Bottom of the lowest band, from local energies, in a face-centred cubic lattice with space group Fd3̄m

A particle in the infinite continuum has H = −∇² + V, where

V = −0.5 C₁ + 0.1 C₂
C₁ = sin(x + y) sin z + cos(x − y) cos z
C₂ = cos(2x + 2y) − cos(2x − 2y) + cyclic

Lengths are in units of a/2π and energies of (2πħ/a)²/2m, for a cube of side a. Reciprocal vectors G = (h, j, l) have integer entries that are all even or all odd, and |G|² = h² + j² + l². Bound the least energy E₀, which is measured from V's mean. “+ cyclic” adds the two images, under x → y → z → x, of all the terms before it in its sum.

Bounds are rounded outwards (lower ones down, upper ones up). Percentages come from the printed numbers.

Term by term V ≥ −(0.5×2 + 0.1×6) = −1.6, and subdividing the cell proves V ≥ v = −1.31. To improve on E₀ ≥ −1.31, write H = (∇ + ∇S)†·(∇ + ∇S) + ε, with S real and periodic. Here ε = V + ∇²S − |∇S|² is the local energy of exp(−S). The first term is nonnegative and annihilates exp(−S), so min ε ≤ E₀ ≤ max ε (Barta).

Build S from C₁ and C₂. Each symmetrized wave C below has −∇²C = tC, so its coefficient in ∇Cᵢ·∇Cⱼ is that in CᵢCⱼ times (tᵢ + tⱼ − t)/2.

wave | t | size at most
C₁ | 3 | 2
C₂ | 8 | 6
C₃ = cos(3x + y + z) + cos(3x + y − z) + cos(3x − y + z) − cos(3x − y − z) + cyclic | 11 | 12
C₄ = cos 2x cos 2y cos 2z | 12 | 1
C₅ = cos 4x + cos 4y + cos 4z | 16 | 3
C₆ = cos(3x + 3y + z) − cos(3x + 3y − z) + cos(3x − 3y + z) + cos(3x − 3y − z) + cyclic | 19 | 12
C₇ = cos 4x sin 2y sin 2z + cyclic | 24 | 3
C₈ = cos(4x + 4y) + cos(4x − 4y) + cyclic | 32 | 6

C₁² = 1/2 − (1/4) C₂ + (1/2) C₄, so |∇C₁|² = 3/2 + (1/4) C₂ − (3/2) C₄
C₁C₂ = −(3/2) C₁ + (1/2) C₃ − (1/4) C₆, so ∇C₁·∇C₂ = −6 C₁ + C₆
C₂² = 3 − 2 C₂ − 2 C₅ − 4 C₇ + (1/2) C₈, so |∇C₂|² = 24 − 8 C₂ + 16 C₇ − 4 C₈

For S = s₁C₁ + s₂C₂, ε has mean −1.5 s₁² − 24 s₂², and its terms include C₁ times −0.5 − 3 s₁ + 12 s₁s₂ and C₂ times 0.1 − 8 s₂ − 0.25 s₁² + 8 s₂².

The coefficients −1/6 and 0.0125 would make ∇²S cancel V. Tuned for a term-by-term estimate, S = −0.17 C₁ + 0.012 C₂ gives
ε = −0.046806 − 0.01448 C₁ − 0.002073 C₂ + 0.04335 C₄ + 0.00408 C₆ − 0.002304 C₇ + 0.000576 C₈.
The waves add up to at most 0.14408 in size, so E₀ ≥ −0.1909.

Tuned for the true minimum, S = −0.17 C₁ + 0.013 C₂ gives
ε = −0.047406 − 0.01652 C₁ − 0.009873 C₂ + 0.04335 C₄ + 0.00442 C₆ − 0.002704 C₇ + 0.000676 C₈.
Subdivision proves −0.1018 ≤ ε ≤ 0.039 everywhere.

Since min ε is concave in S, it can be maximized numerically, and then proved by subdivision. The listed waves join S in order of their terms' sizes in the last ε above. The shortfall is measured from the upper end of −0.0489149 ≤ E₀ ≤ −0.0489148, which Ritz's method and a Schur complement give in 850 fully symmetric functions (the ground state is positive, so it has that symmetry).

waves in S | rounded coefficients of C₁, C₂ | E₀ ≥ | relative shortfall | time
C₁ and C₂ | −0.17, 0.014 | −0.1008 | 106% | 0.9 s
+ C₄, C₆ | −0.17, 0.012 | −0.0521 | 6.5% | 0.5 s
+ C₃, C₅, C₇, C₈ | −0.17, 0.012 | −0.0510 | 4.3% | 0.6 s
+ 8 more from the previous row's ε | −0.17, 0.012 | −0.048973 | 0.12% | 0.99 s

Second-order perturbation theory gives −0.5²×(1/2)/3 − 0.1²×3/8 ≈ −0.045417, which is provably too high, by about 7.2% of |E₀|.

Scale V by λ, and compare the first row's bound and relative shortfall with those of the Schur complement on the 3 functions of least t, which lowers λV among the rest to a floor proved afresh for each λ. Barta's bounds use the unrounded coefficients.

λ | E₀ at most | floor of λV | rounded coefficients in S | Barta | Schur
1 | −0.0489148 | −1.31 | −0.17, 0.014 | −0.1008 (106%) | −0.048929 (0.029%)
4 | −0.854 | −5.23 | −0.45, 0.057 | −1.406 (65%) | −0.876 (2.6%)
16 | −9.48 | −21 | −0.82, 0.16 | −11.00 (16%) | −14.36 (51%)

Barta's bound is the higher only at λ = 16.